Inner projections for two fermions on a ring, with van der Waals repulsion

Two spin-polarized fermions on a ring have H = ½(p₁² + p₂²) + V, with V = 10/r⁶ along the chord r, for unit radius. E is the lowest level with total angular momentum 0.

Bounds are rounded outwards (lower ones down, upper ones up). Gaps come from the printed numbers.

Write the state as f(r) times the free state with momenta −1 and 1. On f, H = 1 + K + V, and means ⟨…⟩ have the weight r²(4 − r²)^(1/2) on [0, 2]. Here Krᵏ = ¼k(k + 4) rᵏ − k(k + 1) rᵏ⁻², so Kr = −2/r + (5/4)r and Kr² = −6 + 3r². Its levels are 0, 3, 8, … ⟨Krᵏ⟩ = 0 and ⟨r⟩ = μ = (64/15)/π ≈ 1.358122 give ⟨r⁻¹⟩ = (5/8)μ, ⟨r²⟩ = 2, ⟨r³⟩ = (16/7)μ, ⟨r⁴⟩ = 5, ⟨r⁵⟩ = (128/21)μ, ⟨r⁶⟩ = 14, ⟨r⁷⟩ = (4096/231)μ, ⟨r⁸⟩ = 42, ⟨r⁹⟩ = (163840/3003)μ and ⟨r¹⁰⟩ = 132.

Schwarz's inequality gives V ≥ |g⟩⟨g|/⟨g²/V⟩ for any g. Choosing g = (K − ε)f makes this weaker repulsion solvable: it lifts as many of K's levels above ε as the quadratic form G = ⟨fg⟩ + ⟨g²/V⟩ has negative directions. Try f = 1, with Kf = 0 and 1/V = r⁶/10:
⟨r⁶f²⟩ = ⟨r⁶⟩ = 14.
So G = (7/5)ε² − ε, negative from 0 to 0.714. Hence E − 1 ≥ 0.714.

At ε = 1.512, one level must be lifted:
f = 1 − r − 1.2r²
g = 2/r + 5.688 + 0.262r − 1.7856r²
⟨fg⟩ ≈ ⟨2/r + 3.688 − 7.826r − 8.8732r² + 1.4712r³ + 2.14272r⁴⟩ ≈ −7.7088
⟨g²/V⟩ ≈ ⟨0.4r⁴ + 2.2752r⁵ + 3.340134r⁶ − 0.4161888r⁷ − 2.024434r⁸ − 0.09356544r⁹ + 0.3188367r¹⁰⟩ ≈ 7.7009.
G ≈ −0.0079 < 0, so E − 1 ≥ 1.512. Bazley's projection on 1, 2, 4, 8 and 16 of K's eigenfunctions gives 0.714, 1.502, 1.552, 1.58006 and 1.5805786.

Building f from the first n of 1, r, r², …, with Rayleigh–Ritz in r², r³, r⁴, …, encloses E − 1. Gaps are relative to V's shift of this level, about 1.58.
n | lower | upper | gap | time
2 | 1.39 | 1.67 | 18% | 10 ms
3 | 1.51 | 1.64 | 8.2% | 10 ms
4 | 1.571 | 1.599 | 1.8% | 20 ms
6 | 1.5781 | 1.5848 | 0.42% | 30 ms
8 | 1.5799 | 1.5813 | 0.089% | 40 ms
12 | 1.580571 | 1.580609 | 0.0024% | 70 ms
16 | 1.5805837 | 1.5805857 | 0.00013% | 0.12 s
24 | 1.580584784 | 1.580584797 | 8.2×10⁻⁷% | 0.27 s
So 2.580584784 ≤ E ≤ 2.580584797.